Building a superpotential for a two-Yukawa nucleon–nucleon potential, one function at a time

In the continuum in three dimensions, H = −41.5∇² + V(r), in MeV and fm, with V(r) = (1400e^(−3r) − 620e^(−1.5r))/r. Bound the lowest level E with ℓ = 0 by factorizing H. Errors are relative to the binding energy.

Bounds are rounded outwards (lower ones down, upper ones up). Errors come from the printed numbers, unless stated otherwise.

For ℓ = 0 and any φ(r), let A = d/dr − 1/r + φ. On reduced radial functions H = 41.5A†A + L, where L = V + 41.5(φ′ + 2φ/r − φ²), so E ≥ inf L (Barta), as A†A ≥ 0. If the solution of Au = 0 has a finite norm and energy, it gives the upper bound ⟨L⟩. Maximizing inf L is a convex problem. Of 26 candidate terms, each step adds the one that does best and can be rounded and proved in interval arithmetic, with near ties going to the shorter formula. A few of the others, picked by rank, are compared with it, using unrounded and uncertified optima. The tables give each step's bounds, L at a few radii, and the time to round and prove the lower bound. Errors are measured from the middle of the node count's interval.

1. Alone, r/(4 + r²) leaves an error of 405%. Using r e^(−0.5r) instead would make it 1.2 times as large. With φ = 3.6r/(4 + r²), L = 448.2/(4 + r²) − 836.64r²/(4 + r²)² − 620e^(−1.5r)/r + 1400e^(−3r)/r ≥ −12.7, tightest at r ≈ 1.1 and 3.1. Here u = r (4 + r²)^(−1.8).
2. Adding 1/(10 + r) removes 28% of the error. That gain would be 97% as large with e^(−0.1r), 21% with r e^(−r²) and 10% with 1/√r. With φ = 6r/(4 + r²) − 8.4/(10 + r), L = −697.2/(r(10 + r)) + 747/(4 + r²) − 2579.64/(10 + r)² + 4183.2r/((10 + r)(4 + r²)) − 1992r²/(4 + r²)² − 620e^(−1.5r)/r + 1400e^(−3r)/r ≥ −9.81, tightest at r ≈ 0.86 and 3.1.
3. Adding r e^(−r²) removes 46% of the error. That gain would be 68% as large with r/(1 + r²), 14% with r/√(4 + r²) and under 1% with 1/√r. With φ = 10r/(4 + r²) − 23/(10 + r) + r e^(−r²), L = −1909/(r(10 + r)) + 1245/(4 + r²) − 20999/(10 + r)² + 19090r/((10 + r)(4 + r²)) − 4980r²/(4 + r²)² − 620e^(−1.5r)/r + 1400e^(−3r)/r + 124.5e^(−r²) − 83r²e^(−r²) + 1909r e^(−r²)/(10 + r) − 830r²e^(−r²)/(4 + r²) − 41.5r²e^(−2r²) ≥ −6.44, tightest at r ≈ 0.91 and 3.4.
4. Adding r e^(−0.5r) removes 55% of the error. That gain would be 38% as large with e^(−0.1r). With φ = 18r/(4 + r²) − 23.4/(10 + r) + 1.1r e^(−r²) − 2.654r e^(−0.5r), φ′ = −18(2 + r)(r − 2)/(4 + r²)² + 23.4/(10 + r)² + 1.1(1 − 2r²)e^(−r²) + 1.327(r − 2)e^(−0.5r) and L ≥ −4.29, tightest at r ≈ 0.69, 1.5, 2.9 and 9.4.

A validated node count gives −2.517 < E < −2.516.
step | lower | error | upper | error | L(0.5) | L(1.4) | L(2.6) | L(5.1) | L(10) | time
1 | −12.7 | 405% | 17.3 | 787% | 132.9 | −10.2 | −11.8 | −9.3 | −3.4 | 20 ms
2 | −9.81 | 290% | u ∉ L² | – | 77.90 | −1.15 | −8.80 | −5.98 | −1.06 | 30 ms
3 | −6.44 | 156% | u ∉ L² | – | 30.13 | −5.38 | −4.77 | −4.43 | −4.34 | 50 ms
4 | −4.29 | 70% | u ∉ L² | – | 16.22 | −4.03 | −4.02 | −1.86 | −4.12 | 80 ms

Refitting without one term multiplies the final unrounded error by 4.7 (r/(4 + r²)), 4.9 (1/(10 + r)), 3.6 (r e^(−r²)) and 2.3 (r e^(−0.5r)). At step 4 the dual optimum (uncertified), the lowest-energy distribution that these terms can't rule out, puts probabilities 0.0731, 0.3090, 0.5371 and 0.0808 at r ≈ 0.6911, 1.477, 2.938 and 9.323. Its ⟨r⟩ ≈ 2.84 and ⟨V⟩ ≈ −16.6 compare with the true 3.20 and −13.7.